An electron in a layer with image forces and an electric field: Temple and Lehmann bounds

In effective atomic units, H = −½ d²/dz² − 0.25/z + z acts in the 1D continuum region 0 < z < 3, with ψ = 0 on both walls. The 1/z term is the attraction to an image charge. The electric force is 1, towards the left wall. Enclose E, the lowest level.

Bounds, including intermediate ones, are rounded outwards (lower ones down, upper ones up). Gaps and percentages come from the printed numbers.

If E < ρ ≤ E₂, the second level, then (H − E)(H − ρ) ≥ 0. That gives Temple's E ≥ ⟨H⟩ − variance/(ρ − ⟨H⟩) whenever ⟨H⟩ < ρ. The term z is at least 0. Removing the wall at z = 3 lowers every level, to the Coulomb level n = 2, so E₂ ≥ −0.25²/(2·2²) ≥ −0.007813. A share 0.12 of the kinetic energy holds −0.25/z above its level n = 1, −0.03125/0.12. The other 0.88 sees the empty cavity, whose second level exceeds 2.193, so E₂ ≥ 0.88·2.193 − 0.03125/0.12 ≥ 1.669. The tangent 0.25/z ≤ (3/32)/z² + 1/6 turns the empty cavity's Bessel order 1/2 into 1/4. That function's second positive zero exceeds 5.906, so E₂ ≥ 5.906²/18 − 1/6 ≥ 1.771. For a higher floor, a polynomial with one node whose local energy Hψ/ψ is proved to exceed 3.48 shows that E₂ does too. Rounding down, take ρ = 3.4.

Put z = 3x and write ψ = f(x). On 0 < x < 1,
  Hf = [−2x f″ − (3 − 108x²)f]/(36x).
The measure is dx, and f needs f(0) = 0 and f(1) = 0. The first three basis functions are
  f₁ = x − x²,  Hf₁ = 1/36 + (1/12)x + 3x² − 3x³
  f₂ = x² − x³,  Hf₂ = −1/9 + (1/4)x + (1/12)x² + 3x³ − 3x⁴
  f₃ = x³ − x⁴,  Hf₃ = −(1/3)x + (7/12)x² + (1/12)x³ + 3x⁴ − 3x⁵
i, j | ⟨fᵢ, fⱼ⟩ | ⟨fᵢ, Hfⱼ⟩ | ⟨Hfᵢ, Hfⱼ⟩
1, 1 | 1/30 | 133/2160 | 5897/45360
1, 2 | 1/60 | 53/1512 | 1801/20160
2, 2 | 1/105 | 361/15120 | 6833/90720
1, 3 | 1/105 | 37/1680 | 5839/90720
2, 3 | 1/168 | 1/60 | 10957/181440
3, 3 | 1/252 | 127/10080 | 1795/33264

Alone, f₁ has ⟨H⟩ = 133/72 ≈ 1.847 and variance 0.4879. Subtracting 0.4879/1.553 ≈ 0.314 gives E ≥ 1.533.
The 2×2 secular equation 3024ε² − 16296ε + 18397 = 0 has roots 1.6099 and 3.7791 (rounded up), so E ≤ 1.6099. Lehmann's vector, which maximizes the Temple bound, is near
  f = 2f₁ − f₂ = 2x − 3x² + x³,
  Hf = 1/6 − (1/12)x + (71/12)x² − 9x³ + 3x⁴,
with ⟨H⟩ = 655/384 ≈ 1.7057 and variance 0.2142. Subtracting 0.2142/1.694 ≈ 0.1264 gives E ≥ 1.579.
The 3×3 secular equation 1728ε³ − 21048ε² + 72496ε − 69265 = 0 has roots 1.6042, 3.5627 and 7.0138 (rounded up), so E ≤ 1.6042. Lehmann's vector is near
  f = 2f₁ − f₃ = 2x − 2x² − x³ + x⁴,
  Hf = 1/18 + ½x + (65/12)x² − (73/12)x³ − 3x⁴ + 3x⁵,
with ⟨H⟩ = 1033/600 ≈ 1.7217 and variance 0.2265. Subtracting 0.2265/1.678 ≈ 0.1350 gives E ≥ 1.586.

More polynomials close the gap, which is given relative to Δ = E₂ − E ≈ 1.89:
functions | Ritz upper | Temple with Ritz's vector | Lehmann lower | gap/Δ | seconds
1 | 1.85 | 1.53 | 1.53 | 0.17 | 0.002
2 | 1.610 | 1.515 | 1.580 | 0.016 | 0.003
3 | 1.605 | 1.512 | 1.586 | 0.010 | 0.004
4 | 1.5979 | 1.5763 | 1.5939 | 0.0021 | 0.005
6 | 1.59664 | 1.59638 | 1.59653 | 5.8e-5 | 0.008
8 | 1.59663103 | 1.59663067 | 1.59663089 | 7.4e-8 | 0.01

The lower bound that each floor gives, with three functions:
floor | ρ | Lehmann
free atom | −0.007813 | no bound
shared kinetic energy | 1.669 | −0.4606
inverse-square tangent | 1.771 | 0.8764
local energy | 3.48 | 1.5937
At ρ = 3.4, raising the lower bound from 1.586 to 1.59663089 closes 56% of the 3-function gap.

Local-energy bounds on the same level with ∂ψ/∂z = −σψ at z = 3:
σ | lower | upper
0 | 1.5616 | 1.5617
0.3 | 1.5674 | 1.5675
3 | 1.5848 | 1.5849
∞ (ψ = 0) | 1.5966 | 1.5967